Lower bounds from spin-reflection positivity for an acyclic C₁₂H₁₄ hydrocarbon in the Hubbard model

The molecule is C₁₂H₁₄, with the SMILES C=CC=CC(=C)C(C=C)=CC=C. Its 12 carbons, numbered in that order, have one π orbital each, and the 11 bonds are 1–2–3–4–5–6, 7–8–9, 10–11–12, 5–7 and 7–10. The Hamiltonian is H = −t Σ hᵢⱼ + U Σ nᵢ↑nᵢ↓, where hᵢⱼ = Σσ (c†ᵢσ cⱼσ + h.c.) hops along a bond. Here t = 1 and U = 4, so energies are in units of t.

E(M) is the lowest energy of this finite lattice model with 12 π electrons and Sᶻ = M, that is, with total spin at least M. We certify these energies and the spin gap.

Bounds are rounded outwards (lower ones down, upper ones up), unless marked ≈. Differences and percentages come from the printed numbers, and errors marked < are rounded up.

Atoms 1, 3, 5, 8, 10 and 12 form one sublattice, against six in the other, and we start from half the difference, M = 0. Exchange particles and holes for the down spins, with a sign on one sublattice. A state becomes a 924×924 matrix W, indexed by the occupations a of six up electrons and b of six down holes. H acts as L(W) = TW + WT + D∘W, where T is the spinless hopping, ∘ multiplies entries, and D(a, b) = 24 − 4a·b. The cross term is minus a Gram matrix.

Replacing a Hermitian W by |W| can't raise that term and changes no other, so some lowest state has W₀ ⪰ 0 (Lieb). If W ≻ 0 and L(W) ⪰ eW, then E(0) tr(W₀W) = tr(W₀L(W)) ≥ e tr(W₀W). This matrix form of Barta's bound needs only 924×924 factorizations for 853,776 amplitudes. The Hückel levels are ±2.167, ±1.678, ±1.343, ±1.136, ±0.525 and ±0.344. W = 1 has L(W) = 2T, so the lowest six give e ≈ 2×(−7.193) = −14.386. The best determinant found gives −5.13420 and a converged Lanczos vector −6.47654. Errors below are measured from the latter, as shares of the correlation energy between the two, 1.34234.

The matrix exp(−βT) is a projected spin-density-wave state, and multiplying its entries by exp(−gD), a Gutzwiller factor, keeps it positive. With tr W² = 1 and δ = 10⁻⁷ added to the diagonal, the largest e and the Rayleigh quotient bracket E(0) (a dash is below −100):

β | g = 0 | g = 0.05 | g = 0.1 | g = 0.2 | g = 0.3
0.3 | [−8.5, −4.6] | [−9.3, −4.2] | [−10.0, −3.7] | [−11.2, −2.7] | [−12.1, −1.9]
0.5 | [−19, −5.4] | [−7.5, −5.3] | [−8.2, −5.0] | [−9.7, −4.0] | [−10.9, −3.0]
0.7 | [−55, −5.2] | [−17, −5.70] | [−7.25, −5.72] | [−8.7, −4.9] | [−10.1, −3.8]
1.5 | [–, −3.6] | [−55, −5.0] | [−22, −5.84] | [−8.6, −6.17] | [−8.8, −5.3]
3 | [–, −2.6] | [−74, −4.2] | [−35, −5.3] | [−18, −6.14] | [−13.8, −5.61]
10 | [–, −2.3] | [–, −3.9] | [−70, −5.1] | [−62, −6.00] | [−58, −5.56]

The best lower bound here, at β = 0.7 and g = 0.1, errs by 58%, and the best upper bound, at β = 1.5 and g = 0.2, by 23%. Lanczos vectors grown from W = 1 needn't be positive, so δ is tuned for their lower bounds.

steps | least eigenvalue of W | δ | E(0) ≥ | error | E(0) ≤ | error
4 | −0.02 | 0.1 | −9.83 | 250% | −5.264 | 90%
8 | −0.01 | 0.1 | −8.71 | 166% | −6.192 | 21%
12 | −0.007 | 0.1 | −10.50 | 300% | −6.429 | 3.5%
16 | −0.003 | 0.03 | −10.41 | 293% | −6.4717 | 0.36%
24 | −10⁻⁴ | 0.001 | −8.08 | 119% | −6.47649 | 0.0037%
32 | −9×10⁻⁶ | 10⁻⁴ | −7.42 | 70% | −6.47654 | <0.0008%

After 98 Lanczos steps, W's eigenvalues begin 0.617, 0.354, 0.291, 0.228 and 0.218, and four of the 924 are below 10⁻⁷. With δ = 10⁻¹⁰ it proves −6.47655 ≤ E(0) ≤ −6.47654, in 13 s. Other sectors go the same way.

M | size of W | free electrons | E(M) ≥ | E(M) ≤ | E(M) − E(M − 1)
0 | 924 | −14.386 | −6.4766 | −6.4765 | –
1 | 792 | −13.698 | −6.1574 | −6.1573 | [0.3191, 0.3193]
2 | 495 | −12.648 | −5.7054 | −5.7053 | [0.4519, 0.4521]
3 | 220 | −10.376 | −4.6614 | −4.6613 | [1.0439, 1.0441]
4 | 66 | −7.690 | −3.4334 | −3.4332 | [1.2279, 1.2282]
5 | 12 | −4.334 | −1.9775 | −1.9774 | [1.4557, 1.4560]
6 | 1 | 0.000 | 0.0000 | 0.0000 | [1.9774, 1.9775]

So the ground state is a singlet, and the lowest state of higher spin is 0.3191 to 0.3193 above it, against 0.688 for free electrons.